A moment bootstrap for the Kondo lattice model on the strained honeycomb lattice at n = 5/8

Spin-½ electrons move on an infinite two-dimensional lattice with sites A and B in each cell. Each site i also has a localized spin ½, labelled i′. Each cell's bonds, with the far end's cell offset in brackets, are of two types:
  α (zigzag chains): B–A(1,0), B–A(0,1), with t = 1
  β (between chains): A–B, with t = 1.4
Each site has three bonds.

  H = −Σ_bonds t T_ij + Σ_sites J_K S_i·S_i′,

with T_ij = Σ_σ (c†_iσ c_jσ + h.c.), n_i = n_i↑ + n_i↓ and S_i the spin at i. Here J_K = −2. There are n = 5/8 electrons per site, or 5/4 per cell, and e is the ground-state energy per site. Which families of operators raise the lower bound on e most?

Bounds on e are rounded outwards (lower ones down, upper ones up). Gaps and percentages come from the rounded bounds.

For any operators O_a, the matrix ⟨O_a† O_b⟩ is positive semidefinite. The expectation values (moments) of a ground state averaged over the symmetries of H obey this. So the least energy of all symmetric moments that do, and that have the given density, is a lower bound, which a sum of squares certifies. Sites are named by position, so B10 is site B of cell (1,0). The equation of motion
  [c↑(A11), H] = −[c↑(B01) + c↑(B10)] − 1.4 c↑(B11) − (S(A11′)·σ c(A11))↑
suggests which O to try, with σ the Pauli matrices.

Positive density matrices on single bonds, kept throughout, give e ≥ −2.3337. At that optimum the amplitudes g = ⟨c†_i↑ c_j↑⟩ around the unprimed orbital of a site have Σg² = 3 × 0.31012² ≈ 0.289, above Pauli's limit ⟨n↑⟩(1 − ⟨n↑⟩) = 0.313 × 0.687 ≈ 0.215. Operators are taken from windows: those of radius 0 and 1, counted in bonds, around the sites A00 B00 A01 B01 hold 4 and 10 sites. Taking as O every c_i and c†_i in the largest window gives −1.8873. That optimum has Σg² = 2 × 0.2202² + 0.2523² ≈ 0.161. The orbital is empty, spin up, spin down or doubly occupied with probabilities 0.387, 0.3005, 0.3005 and 0.012, for which Cauchy–Schwarz allows 0.3005(√0.387 + √0.012)² ≈ 0.161. Adding b_iσ = (2n_i,−σ − 1)c_iσ and S_i′ c_i gives −1.7149.

Upper bounds come from trial states. Uncorrelated sites, filled at random so as to minimize just the on-site terms, have energy −0.3125. A Fermi sea among frozen local spins (a net spin of 0.04 per site) gives e ≤ −1.5243. Separate strips holding 5/6 of the bonds, in matrix-product states of bond dimension 50, give e ≤ −1.4417. A gap is the distance from a lower bound to −1.5243, relative to the energy −0.3125 + 1.5243 = 1.2118 gained over the uncorrelated sites.

Each round now tries every remaining family and keeps the best. One-site operators fill the window of radius 1, and the others that of radius 0, which has 3 bonds. Here a pair i, j is a bond; l is two bonds from i; ñ_i = n_i − 1. Adjoints and all spin components are included, and an index may be primed. A ground state also has ⟨[H, O]⟩ = 0, which is tried for number-conserving O of low degree whose equation needs no new moments. Each entry is the rise of the rounded lower bound, in percent of the distance 0.1906 from −1.7149 to the upper bound, and 0 stands for anything under 0.05.
family | new moments at first | round 1 | round 2 | round 3
{n_i, n_i², S_i S_i′, S_i, c†_i c_j} | 209 | 0 | 0 | 0
{c_i c_i, c_i c_j} | 25 | 0 | 0 | 0
ñ_i c_j | 61 | 0 | 0 | 0
S_i c_j | 185 | 3.6 | kept | kept
c†_i c_j c_j | 60 | 0 | 0 | 0
S_i S_j | 50 | 0 | 0.1 | 0
{c†_i b_j, b†_i b_j} | 39 | 0 | 0 | 0
S_i c_l | 162 | 0 | 0.3 | 0.3
S_i S_l | 40 | 0 | 0 | 0
⟨[H, O]⟩ = 0 | 0 | 0.4 | 0.5 | kept

In the ladder each row adds to those above it. The last columns are some uncertified means at one optimum. Sums and limits use their unrounded values.
added | moments | largest matrix | seconds for this solve alone | lower bound | gap | S_i·S_i′ | T_ij on α | T_ij on β | Σg² | its Cauchy–Schwarz limit
bonds only | 69 | 10 | <0.1 | −2.3337 | 67% | 0.112 | 1.240 | 1.240 | 0.289 | 0.206
c_i | 81 | 10 | <0.1 | −1.8873 | 30% | 0.150 | 0.881 | 1.009 | 0.161 | 0.161
{b_i, S_i′ c_i} | 165 | 30 | <0.1 | −1.7149 | 16% | 0.100 | 0.797 | 1.026 | 0.145 | 0.213
S_i c_j | 350 | 42 | 0.2 | −1.7081 | 15% | 0.094 | 0.814 | 1.009 | 0.146 | 0.213
⟨[H, O]⟩ = 0 | 350 | 42 | 0.2 | −1.7071 | 15% | 0.094 | 0.828 | 0.988 | 0.147 | 0.213
S_i c_l | 510 | 50 | 0.4 | −1.7066 | 15% | 0.093 | 0.828 | 0.989 | 0.147 | 0.213
all the others at once | 1503 | 75 | 3 | −1.7060 | 15% | 0.093 | 0.828 | 0.990 | 0.147 | 0.213

From the bound −1.7066 after round 3, leaving out c_i costs 0.3625; {b_i, S_i′ c_i} costs 0.1255; S_i c_j costs 0.0075; ⟨[H, O]⟩ = 0 costs 0.0009; S_i c_l costs 0.0005.

The gap 0.1817 of the best bound splits among the terms of H by the difference of their uncertified means:
term | coefficient per site | mean in the bound | in the best trial state | part of the gap
S_i·S_i′ | −2 | 0.093 | 0.062 | 0.062
T_ij on α bonds | −1 | 0.828 | 0.694 | 0.134
T_ij on β bonds | −0.7 | 0.990 | 1.010 | −0.014

Result: −1.7060 ≤ e ≤ −1.5243, a gap of 15%.